The first gap of a non-separable two-dimensional optical lattice, without searching the zone

An atom in the infinite continuum has H = −(∂x² + 2∂y²) + V, of period 2π in each coordinate, with

V = −1.5 C₁ − 0.8 C₂ − 0.5 C₃
C₁ = cos x
C₂ = cos y
C₃ = cos x cos y

All quantities are dimensionless, and Eₙ(k) is the nth Bloch level. Bound Δ = min E₂(k) − max E₁(k).

Bounds are rounded outwards (lower ones down, upper ones up). Percentages and bounds on Δ come from the printed numbers.

First compare with separable potentials. For factors in [−1, 1], a product falls short of 1 by at most the sum of their shortfalls, and is at most the mean of their squares. Both bounds are exact at the origin:

−1 + cos x + cos y ≤ C₃ ≤ 1/2 + (1/4) cos 2x + (1/4) cos 2y
V ≥ V₋ = −0.25 − 1.5 cos x − 0.125 cos 2x − 0.8 cos y − 0.125 cos 2y
V ≤ V₊ = 0.5 − 2 cos x − 1.3 cos y

Their bands are sums of one-dimensional bands, whose edges are periodic or antiperiodic levels. Leaving out the constants:

axis | V₋: band 1 starts above | V₋: band 2 starts above | V₊: band 1 ends below
x | −0.744 | 0.671 | −1.064
y | −0.158 | 0.867 | −0.239

So E₁ ≤ 0.5 − 1.064 − 0.239 = −0.803 and, exciting along y, E₂ ≥ −0.25 − 0.744 + 0.867 = −0.127. That proves Δ ≥ 0.676.

Next put walls at x, y = ±π. Every Bloch state is allowed by free (Neumann) walls, and every state within hard (Dirichlet) walls obeys any Bloch condition. So at all k, E₂ is at least the second free level N₂, and E₁ at most the first hard level D₁. The box's states separate by parity. Term by term, V ≥ v = −(1.5×1 + 0.8×1 + 0.5×1) = −2.8.

The factor cosⁿ(x/2) vanishes on the walls, and has ⟨−∂x²⟩ = n²/(8n − 4) and ⟨cos hx⟩ = n!²/[(n − h)!(n + h)!]. The product with n = 3 and 2 has kinetic energy 9/20 + 2/3, and ⟨C₁⟩ = 3/4, ⟨C₂⟩ = 2/3 and ⟨C₃⟩ = 1/2. So D₁ ≤ −0.791.

N₂ is the least of the second all-even free level and the other parities' lowest ones. To see how one is bounded, take the lowest that is odd only in y.

function | kinetic energy t | mean square
f₁ = sin(y/2) | 0.5 | 1/2
f₂ = cos x sin(y/2) | 1.5 | 1/4
f₃ = cos 2x sin(y/2) | 4.5 | 1/4
f₄ = sin(3y/2) | 4.5 | 1/2
f₅ = cos x sin(3y/2) | 5.5 | 1/4
f₆ = cos 2x sin(3y/2) | 8.5 | 1/4

C₁f₁ = f₂
C₂f₁ = −(1/2) f₁ + (1/2) f₄
C₃f₁ = −(1/2) f₂ + (1/2) f₅
Vf₁ = 0.4 f₁ − 1.25 f₂ − 0.4 f₄ − 0.25 f₅
C₁f₂ = (1/2) f₁ + (1/2) f₃
C₂f₂ = −(1/2) f₂ + (1/2) f₅
C₃f₂ = −(1/4) f₁ − (1/4) f₃ + (1/4) f₄ + (1/4) f₆
Vf₂ = −0.625 f₁ + 0.4 f₂ − 0.625 f₃ − 0.125 f₄ − 0.4 f₅ − 0.125 f₆

Orthogonal to f₁ and f₂, H ≥ t + v ≥ 4.5 − 2.8 = 1.7. So E = 0.14 is a lower bound if the Schur complement of H − E on f₁ and f₂ is nonnegative. Each other function lowers that by at most the product of its couplings over t + v − E, which leaves 1/2 × [[a, b], [b, c]], with
a = 0.76 − 0.16/1.56 − 0.03125/2.56 ≥ 0.645
c = 0.88 − 0.2109375/1.56 − 0.08/2.56 − 0.0078125/5.56 ≥ 0.712
|b| = |−0.625 − 0.05/1.56 − 0.05/2.56| ≤ 0.677
As a > 0 and ac ≥ b², this level is at least 0.14. That is above the −0.127 from V₋.

In large bases of sines and cosines, Ritz's method and a Schur complement, with V ≥ −2.8 on the omitted functions, give:

walls | first function | its energy | lowest level | second level
free | 1 | 0 | [−1.007, −1.006] | [1.353, 1.354]
free | sin(y/2) | 0.9 | [0.26749, 0.26750] | –
free | sin(x/2) | 1 | [0.463, 0.464] | –
free | sin(x/2) sin(y/2) | 1.775 | [1.478, 1.479] | –
hard | cos(x/2) cos(y/2) | −0.525 | [−0.85296, −0.85295] | –

So N₂ ≥ 0.26749, from the sin(y/2) level, D₁ ≤ −0.85295, and Δ ≥ 1.12044. Conversely, E₂ ≤ 0.26750 at k = (0, 1/2) and E₁ ≥ −0.85296 at (1/2, 1/2), so Δ ≤ 1.12046. Reflected in the walls, a box's states are Bloch states, and here the walls lose nothing within the precision. Smaller bases, with at least one function for each level, fall short of that upper bound on Δ as follows.

kinetic energy up to | free functions | N₂ ≥ | D₁ ≤ | Δ ≥ | relative shortfall | time
1 | 5 | −1.62 | −0.52 | −1.10 | 198% | 0.2 s
2.5 | 9 | −0.25 | −0.52 | 0.27 | 76% | 0.3 s
5 | 16 | 0.213 | −0.830 | 1.043 | 6.9% | 79 ms
10 | 28 | 0.2673 | −0.8518 | 1.1191 | 0.12% | 26 ms
20 | 51 | 0.26749 | −0.85295 | 1.12044 | 0.0018% | 36 ms

Moving one pair of walls to 0 and 2π gives N₂ ≥ −0.998 and D₁ ≤ 0.671 for x; N₂ ≥ −0.861 and D₁ ≤ 0.285 for y. Each of these fails to separate the bands.